Ground-state bootstrap of a ring of double wells with one diagonal

On the whole of ℝ⁴, with ħ = 1, H = ½(p_x² + p_y² + p_z² + p_w²) + V and
  V = −(x² + y² + z² + w²) + 0.5(x⁴ + y⁴ + z⁴ + w⁴) + 0.1[(x − w)⁴ + (x − y)⁴ + (x − z)⁴ + (y − z)⁴ + (z − w)⁴] + 0.25(x + y + z + w).
Bound the ground energy E₀ on both sides.

Bounds, including derived ones, are rounded outwards (lower ones down, upper ones up). Widths, growth factors and percentages come from the printed numbers.

The ground state is invariant under (y, w) → (w, y) and (x, z) → (z, x). The partial derivatives of V are
  V_x = 3.2x³ − 1.2x²y − 1.2x²z − 1.2x²w + 1.2xy² + 1.2xz² + 1.2xw² − 0.4y³ − 0.4z³ − 0.4w³ − 2x + 0.25
  V_y = −0.4x³ + 1.2x²y − 1.2xy² + 2.8y³ − 1.2y²z + 1.2yz² − 0.4z³ − 2y + 0.25
  V_z = −0.4x³ + 1.2x²z − 1.2xz² − 0.4y³ + 1.2y²z − 1.2yz² + 3.2z³ − 1.2z²w + 1.2zw² − 0.4w³ − 2z + 0.25
  V_w = −0.4x³ + 1.2x²w − 1.2xw² − 0.4z³ + 1.2z²w − 1.2zw² + 2.8w³ − 2w + 0.25
Stationarity, ⟨[H, O]⟩ = 0, gives
  O = xp_x: ⟨p_x²⟩ = 3.2⟨x⁴⟩ − 1.2⟨x³y⟩ − 1.2⟨x³z⟩ − 1.2⟨x³w⟩ + 1.2⟨x²y²⟩ + 1.2⟨x²z²⟩ + 1.2⟨x²w²⟩ − 0.4⟨xy³⟩ − 0.4⟨xz³⟩ − 0.4⟨xw³⟩ − 2⟨x²⟩ + 0.25⟨x⟩
  O = yp_y: ⟨p_y²⟩ = −0.4⟨x³y⟩ + 1.2⟨x²y²⟩ − 1.2⟨xy³⟩ + 2.8⟨y⁴⟩ − 1.2⟨y³z⟩ + 1.2⟨y²z²⟩ − 0.4⟨yz³⟩ − 2⟨y²⟩ + 0.25⟨y⟩
  O = p_x: 3.2⟨x³⟩ − 1.2⟨x²y⟩ − 1.2⟨x²z⟩ − 1.2⟨x²w⟩ + 1.2⟨xy²⟩ + 1.2⟨xz²⟩ + 1.2⟨xw²⟩ − 0.4⟨y³⟩ − 0.4⟨z³⟩ − 0.4⟨w³⟩ − 2⟨x⟩ + 0.25 = 0
  O = p_y: −0.4⟨x³⟩ + 1.2⟨x²y⟩ − 1.2⟨xy²⟩ + 2.8⟨y³⟩ − 1.2⟨y²z⟩ + 1.2⟨yz²⟩ − 0.4⟨z³⟩ − 2⟨y⟩ + 0.25 = 0
  O = xp_y − yp_x: −0.4⟨x⁴⟩ − 2⟨x³y⟩ + 1.2⟨x²yz⟩ + 1.2⟨x²yw⟩ + 1.6⟨xy³⟩ − 1.2⟨xy²z⟩ − 1.2⟨xyw²⟩ − 0.4⟨xz³⟩ + 0.4⟨y⁴⟩ + 0.4⟨yz³⟩ + 0.4⟨yw³⟩ + 0.25⟨x⟩ − 0.25⟨y⟩ = 0
  O = xp_w − wp_x: −0.4⟨x⁴⟩ − 2⟨x³w⟩ + 1.2⟨x²yw⟩ + 1.2⟨x²zw⟩ − 1.2⟨xy²w⟩ − 0.4⟨xz³⟩ − 1.2⟨xzw²⟩ + 1.6⟨xw³⟩ + 0.4⟨y³w⟩ + 0.4⟨z³w⟩ + 0.4⟨w⁴⟩ + 0.25⟨x⟩ − 0.25⟨w⟩ = 0
So E₀ = ⟨ε⟩, with ε = 2.4x⁴ − 1.2x³y − 1.2x³z − 1.2x³w + 1.8x²y² + 1.8x²z² + 1.8x²w² − 1.2xy³ − 1.2xz³ − 1.2xw³ + 2.1y⁴ − 1.2y³z + 1.8y²z² − 1.2yz³ + 2.4z⁴ − 1.2z³w + 1.8z²w² − 1.2zw³ + 2.1w⁴ − 2x² − 2y² − 2z² − 2w² + 0.375x + 0.375y + 0.375z + 0.375w.

Every state has ⟨O†O⟩ ≥ 0, and the ground state also has ⟨O†[H, O]⟩ ≥ 0, as O cannot lower its energy. For O = ∂_x + W, with a polynomial W, these are ⟨P⟩ ≥ 0 and ⟨N⟩ ≥ 0, where
  P = xV_x + W² − W_x, N = ½V_xx − 2WV_x + 0.5|∇W|², and likewise in the other variables.

From above:
  O = ∂_x + 2.3x − 0.1y − 0.1z − 0.1w: N₁ = −14.72x⁴ + 6.16x³y + 6.16x³z + 6.16x³w − 5.76x²y² − 0.48x²yz − 0.48x²yw − 5.76x²z² − 0.48x²zw − 5.76x²w² + 2.08xy³ + 0.24xy²z + 0.24xy²w + 0.24xyz² + 0.24xyw² + 2.08xz³ + 0.24xz²w + 0.24xzw² + 2.08xw³ − 0.08y⁴ − 0.08y³z − 0.08y³w − 0.08yz³ − 0.08yw³ − 0.08z⁴ − 0.08z³w − 0.08zw³ − 0.08w⁴ + 14x² − 1.6xy − 1.6xz − 1.6xw + 0.6y² + 0.6z² + 0.6w² − 1.15x + 0.05y + 0.05z + 0.05w + 1.66
  O = ∂_y − 0.1x + 2.3y − 0.1z: N₂ = −0.08x⁴ + 2.08x³y − 0.08x³z − 5.76x²y² + 0.24x²yz + 6.08xy³ − 0.48xy²z + 0.24xyz² − 0.08xz³ − 12.88y⁴ + 6.08y³z − 5.76y²z² + 2.08yz³ − 0.08z⁴ + 0.6x² − 1.6xy + 13.4y² − 1.6yz + 0.6z² + 0.05x − 1.15y + 0.05z + 1.655
  O = ∂_z − 0.1x − 0.1y + 2.3z − 0.1w: N₃ = −0.08x⁴ − 0.08x³y + 2.08x³z − 0.08x³w + 0.24x²yz − 5.76x²z² + 0.24x²zw − 0.08xy³ + 0.24xy²z − 0.48xyz² + 6.16xz³ − 0.48xz²w + 0.24xzw² − 0.08xw³ − 0.08y⁴ + 2.08y³z − 0.08y³w − 5.76y²z² + 0.24y²zw + 6.16yz³ − 0.48yz²w + 0.24yzw² − 0.08yw³ − 14.72z⁴ + 6.16z³w − 5.76z²w² + 2.08zw³ − 0.08w⁴ + 0.6x² − 1.6xz + 0.6y² − 1.6yz + 14z² − 1.6zw + 0.6w² + 0.05x + 0.05y − 1.15z + 0.05w + 1.66
  O = ∂_w − 0.1x − 0.1z + 2.3w: N₄ = −0.08x⁴ − 0.08x³z + 2.08x³w + 0.24x²zw − 5.76x²w² − 0.08xz³ + 0.24xz²w − 0.48xzw² + 6.08xw³ − 0.08z⁴ + 2.08z³w − 5.76z²w² + 6.08zw³ − 12.88w⁴ + 0.6x² − 1.6xw + 0.6z² − 1.6zw + 13.4w² + 0.05x + 0.05z − 1.15w + 1.655
  −ε − 0.2N₁ − 0.2N₂ − 0.2N₃ − 0.2N₄ + 0.1V_x + 0.1V_y + 0.1V_z + 0.1V_w = 0.592x⁴ − 0.432x³y − 0.416x³z − 0.432x³w + 0.504x²y² + 0.096x²yw + 0.504x²z² + 0.504x²w² − 0.416xy³ − 0.048xy²w − 0.048xyw² − 0.416xz³ − 0.416xw³ + 0.508y⁴ − 0.416y³z + 0.032y³w + 0.504y²z² − 0.048y²zw − 0.432yz³ + 0.096yz²w − 0.048yzw² + 0.032yw³ + 0.592z⁴ − 0.432z³w + 0.504z²w² − 0.416zw³ + 0.508w⁴ + 0.2x³ + 0.2y³ + 0.2z³ + 0.2w³ − 1.16x² + 0.64xy + 0.64xz + 0.64xw − 0.92y² + 0.64yz − 1.16z² + 0.64zw − 0.92w² − 0.375x − 0.365y − 0.375z − 0.365w − 1.226
This is −2.7 plus a sum of squares, whose exact Gram matrix has size 15.
Hence E₀ ≤ 2.7.

Give weight 1 to x, y, z and w and weight 2 to each momentum. Both conditions, for all O up to a total weight, and stationarity, for products of two such O, form a semidefinite program in the moments. Its least and greatest ⟨H⟩ bound E₀, and its duals are checked exactly. The width between the bounds is relative to the zero-point energy, E₀ − min V ≈ 3.86.

constraints | free moments | lower | upper | width | seconds
⟨V⟩ with position moments only | 29 | −3.0296 | none | — | 0.05
weight 2, without ⟨O†[H, O]⟩ ≥ 0 | 26 | −0.04 | none | — | 0.08
weight 2 (19 operators) | 40 | −0.04 | 2.20 | 0.58 | 0.1
weight 3 (55 operators) | 140 | 0.801 | 1.02 | 0.057 | 2
weight 4 (140 operators) | 332 | 0.82745 | 0.8379 | 0.0027 | 38

Trial states give E₀ ≤ 0.907 (Hartree product) and E₀ ≤ 0.82787 (15 oscillator states a variable). The bootstrap's upper bound passes the first at weight 4.

With constraints left out at weight 3, each bound's distance from the opposite end of the best interval, [0.82745, 0.82787], grows by the factor in brackets:

restriction | lower | upper
no O above weight 2 mixes variables | 0.72 (×4.0) | 1.27 (×2.3)
no O above weight 2 mixes three variables | 0.800 (×1.0) | 1.02 (×1.0)
⟨O†O⟩ only without momenta | −1.55 (×88) | 2.10 (×6.6)
⟨O†[H, O]⟩ ≥ 0 only to weight 2, stationarity kept | −0.04 (×32) | 2.20 (×7.1)
no O of weight 3 acts on x or z | 0.41 (×16) | 1.78 (×4.9)

The same constraints bound other means. The further columns are uncertified.

mean of | certified at weight 3 | a loose optimum at weight 2, without ⟨O†[H, O]⟩ ≥ 0 | Hartree product state
x | [−0.62, −0.45] | −0.10 | −0.64
y | [−0.61, −0.44] | −0.090 | −0.63
x² | [0.621, 0.708] | 0.73 | 0.68
y² | [0.641, 0.725] | 0.83 | 0.70
xy | [0.352, 0.449] | 0.41 | 0.40
yw | [0.29, 0.43] | 0.36 | 0.39
x⁴ | [0.86, 1.02] | 0.66 | 0.96
p_x² | [0.871, 0.963] | 0.59 | 0.96

O = y − w + 0.11xy − 0.11xw + 0.2y² + 0.11yz − 0.11zw − 0.2w² + 0.01x²y − 0.01x²w + 0.01yz² − 0.01z²w has zero mean, ⟨O[H, O]⟩ ≤ 0.6661 and ⟨O²⟩ ≥ 0.3065, so E₁ − E₀ ≤ 2.174 (diagonalization gives 0.882). A Gaussian with variances 0.25, 0.28, 0.25 and 0.28, centred at (−0.64, −0.62, −0.64, −0.62), gives E₀ ≤ 1.026, above the best upper bound by 5.1% of the zero-point energy. The harmonic approximation min V + ½Σω, with min V ≈ −3.030 and ω ≈ 2.17, 2.17, 2.17, 2.17, gives 1.31, which is provably too high.